The saturation field of the spin-(3/2, 2) Heisenberg chain with biquadratic and bicubic exchange

Each cell n ∈ ℤ has spins aₙ and bₙ of lengths 3/2 and 2 (ħ = 1), and

H = H₀ − h Sᶻ_total, with H₀ = Σₙ [aₙ·bₙ + bₙ·aₙ₊₁ − 0.1 [(aₙ·bₙ)² + (bₙ·aₙ₊₁)²] + 0.05 [(aₙ·bₙ)³ + (bₙ·aₙ₊₁)³]].

Bracket h_sat, the least h at which the polarized state is a ground state.

Bounds and percentage ranges are rounded outwards (lower ends down, upper ends up). Excesses come from the printed numbers.

The polarized state has ⟨H₀⟩ = 2 × 3 − 2 × 0.1 × 9 + 2 × 0.05 × 27 = 6.9 per cell. A magnon (one spin lowered by a step) of momentum k costs an eigenvalue of h + T, where the Hermitian matrix T has

T_aa = −4.55, T_bb = −3.4125, T_ab = 1.1375√3 (1 + e^(−ik)).

With u = cos k, det(h + T) = h² − 7.9625h − (24843/3200)u + 24843/3200. This is h(h − 7.9625) at k = 0 and (h − 4.55)(h − 3.4125) at k = π. Over all k, the largest root in h occurs at k = 0. Below it a magnon lowers the energy, so h_sat ≥ h₁ = 7.9625, where det(h + T) = −(24843/3200)(u − 1).

N magnons that change H₀ by E prove h_sat ≥ −E/N. A site named twice is lowered twice. On Bloch sums of the magnon pairs a₁a₁, a₁b₁, b₁b₁ and b₁a₂ with momentum 0, H₀ changes by [[−10.6, 3.025, −0.75√2, 3.025], [3.025, −7.575, 2.08125√2, 0], [−0.75√2, 2.08125√2, −7.575, 2.08125√2], [3.025, 0, 2.08125√2, −7.575]], with lowest level at most −15.1797, so h_sat ≥ 7.5898, not yet above h₁. Each row below limits the span from the first magnon to the last, in sites ordered a₁, b₁, a₂, …, which cramps the larger N.

N | greatest span | states | momentum | mean span | h_sat ≥ | above h₁?
2 | 48 | 98 | 0 | 1.3 | 8.1957 | yes
3 | 24 | 650 | 0 | 0.9 | 8.7575 | yes
4 | 12 | 909 | 0 | 3.9 | 8.6087 | yes
5 | 8 | 972 | 0 | 4.4 | 8.5694 | yes
6 | 6 | 841 | 0 | 4.3 | 8.6052 | yes

The three magnons favour a₁a₁a₁ (33%), a₁a₁b₁ (12%) and b₁a₂a₂ (12%), with the rest spread over other configurations.

From above, H is the sum of the translates of

K = a₁·b₁ + b₁·a₂ − (1/10) [(a₁·b₁)² + (b₁·a₂)²] + (1/20) [(a₁·b₁)³ + (b₁·a₂)³] − h[(1/2) (aᶻ₁ + aᶻ₂) + bᶻ₁],

whose polarized state lies below all its states with 1, 2, 3 and 4 magnons beyond h ≈ 7.963, 8.484, 9.2213 and 8.789 respectively (no larger number needs more than the highest of these), so h_sat ≤ 9.222. Longer runs of sites, and added terms that cancel between translates, give these upper bounds:

best cluster tried of each length | equal shares | best terms added | excess over 8.7575 | time
a₁b₁a₂ | 9.222 | 9.222 | 5.3% | 0.1 s
a₁…b₂ | 12.780 | 9.003 | 2.8% | 0.4 s
a₁…a₃ | 11.704 | 8.875 | 1.3% | 6 s

So 8.7575 ≤ h_sat ≤ 8.875, which exceeds h₁ by 9.9 to 11.5%. The lower bound comes from the row with N = 3 and greatest span 24, and the upper from the row a₁…a₃, by separate certificates that are not printed.

With coupling g on (aₙ·bₙ)³ + (bₙ·aₙ₊₁)³, and 2, 3 and 4 magnons kept within spans of only 32, 16 and 10 sites, which can understate or hide their binding:

g | h₁ | reached at | from 2 to 4 magnons | best upper bound on a₁…a₃
0.025 | 6.60625 | k = 0 | 7.1376 (N = 3) | 7.2616
0.075 | 9.31875 | k = 0 | 10.4049 (N = 3) | 10.5152
0.1 | 10.675 | k = 0 | 12.0644 (N = 3) | 12.1711
0.15 | 13.3875 | k = 0 | 15.3995 (N = 3) | 15.5052
0.2 | 16.1 | k = 0 | 18.7443 (N = 3) | 18.8532